19 particles with the Coulomb repulsion 1/r in a periodic 3D cell

19 identical classical particles lie in a periodic cell of volume 19, which is a cube. They and their images interact by v(r) = 1/r, in a uniform neutralizing background. Enclose e₀, the least value of the energy per particle e.

Bounds are rounded outwards (lower ones down, upper ones up). Gaps come from the printed bounds.

The edges are 2.668, 2.668, 2.668, and the wave exp(2πik·x) with indices (n₁ n₂ n₃) has k² = q/7.12, where q = n₁² + n₂² + n₃². Take Ewald's split v = s + w with s = erfc(√π r)/r, and let a hat denote the Fourier transform. Then e = b + ½ Σ s(r) + ½ Σ m ŵ(k). The first sum is over a particle's partners and images, averaged over particles, and the second over k ≠ 0, with m = |Σ exp(2πik·x)|²/361. The constant is b = [−ŝ(0) − w(0)]/2 = −1.5. Both sums are nonnegative, and a particle's own images give 2.53×10⁻¹¹, so e₀ ≥ −1.5000.

A Bravais lattice fits if its reciprocal basis has integer indices with determinant ±19. The best found are:
basis | q | first three r (partners) | ½ Σ s | ½ Σ m ŵ | e, at most
(2 −1 −1) (1 2 −2) (2 2 1) | 6, 9, 9 | 0.993 (2), 1.022 (2), 1.079 (2) | 0.0348 | 0.0417 | −1.4235
(1 0 2) (2 2 −1) (1 −3 0) | 5, 9, 10 | 0.942 (2), 0.983 (2), 1.032 (2) | 0.04531 | 0.06074 | −1.3939
(1 0 2) (2 −1 −2) (0 3 −1) | 5, 9, 10 | 0.899 (2), 0.953 (2), 1.167 (2) | 0.04994 | 0.06232 | −1.3877
(1 −1 −2) (2 −1 1) (1 3 −1) | 6, 6, 11 | 0.831 (2), 1.106 (2), 1.141 (2) | 0.05641 | 0.05903 | −1.3845
The best of 304 numerical descents is lower by 0.0121. A particle's nearest partners average 1.26 at 1.04–1.05, 1.68 at 1.06–1.07, 6.32 at 1.09–1.15, 0.63 at 1.17, 0.42 at 1.19 and 0.42 at 1.22, and its verified energy gives e₀ ≤ −1.4356.

Following Delsarte and Yudin, move a function g(x) = Σ g_k cos(2πk·x)/19 from the first sum to the second. Both stay nonnegative if g lies below s summed over images and g_k ≥ −ŵ(k), and the bound rises by [g₀ − g(0)]/2. Linear programs find g, and Taylor bounds on boxes prove the inequality. Gaps are relative to the 0.0644 between b and the upper bound. Unused waves have g_k = 0, so their ½ Σ m ŵ is dropped, which is listed for the best trial on the same scale. The relaxed (dual) optimum can give an unused wave an impossible m ≤ −0.002, and the first with k² < 5.5 is named.
q up to | waves | lower bound | gap | dropped | violated | seconds
2 | 18 | −1.4954 | 93% | 54% | m(1 1 1) = −0.58 | 0.2
5 | 56 | −1.4765 | 64% | 39% | m(2 1 1) = −0.042 | 0.3
8 | 92 | −1.4753 | 62% | 35% | m(3 0 0) = −0.038 | 0.2
17 | 304 | −1.4466 | 17% | 0.11% | m(4 1 1) = −0.12 | 0.4
26 | 586 | −1.4459 | 16% | under 0.1% | m(5 3 1) = −0.0060 | 1.3
34 | 846 | −1.4459 | 16% | under 0.1% | m(5 3 1) = −0.0071 | 1.4
So −1.4459 ≤ e₀ ≤ −1.4356.

Some waves of the best certificate, with m averaged over those related by symmetry (uncertified; 0 means zero within the solvers' tolerance):
indices | number | q | k | ŵ | ŵ + g_k | m, relaxed | m, trial
(1 0 0) | 6 | 1 | 0.375 | 1.46 | 1.44 | 0 | 5×10⁻⁵
(1 1 0) | 12 | 2 | 0.530 | 0.469 | 0.438 | 0 | 0.0002
(1 1 1) | 8 | 3 | 0.649 | 0.201 | 0.168 | 0 | 0.00059
(2 0 0) | 6 | 4 | 0.750 | 0.0970 | 0.0676 | 0 | 8×10⁻⁵
(2 1 0) | 24 | 5 | 0.838 | 0.0499 | 0.0244 | 0 | 0.015
(2 1 1) | 24 | 6 | 0.918 | 0.0268 | 0.00709 | 0 | 0.0060
(2 2 0) | 12 | 8 | 1.060 | 0.00830 | 0 | 0.13 | 0.017
(2 2 1) | 24 | 9 | 1.124 | 0.00475 | 0 | 0.25 | 0.27
(3 0 0) | 6 | 9 | 1.124 | 0.00475 | 0 | 0.066 | 0.024
(3 1 0) | 24 | 10 | 1.185 | 0.00275 | 0 | 0.21 | 0.18
(3 1 1) | 24 | 11 | 1.243 | 0.00161 | 0.00039 | 0 | 0.045
(2 2 2) | 8 | 12 | 1.298 | 0.000948 | 0.0013 | 0 | 0.015
Over all waves, and from unrounded values, the trial's ½ Σ (ŵ + g_k) m is 69% of the gap, with 43% from (2 1 0), and its pairs' s − g is the rest.

The infinite bcc crystal has e = −1.4442. That lies within the enclosure, so no frustration is proved.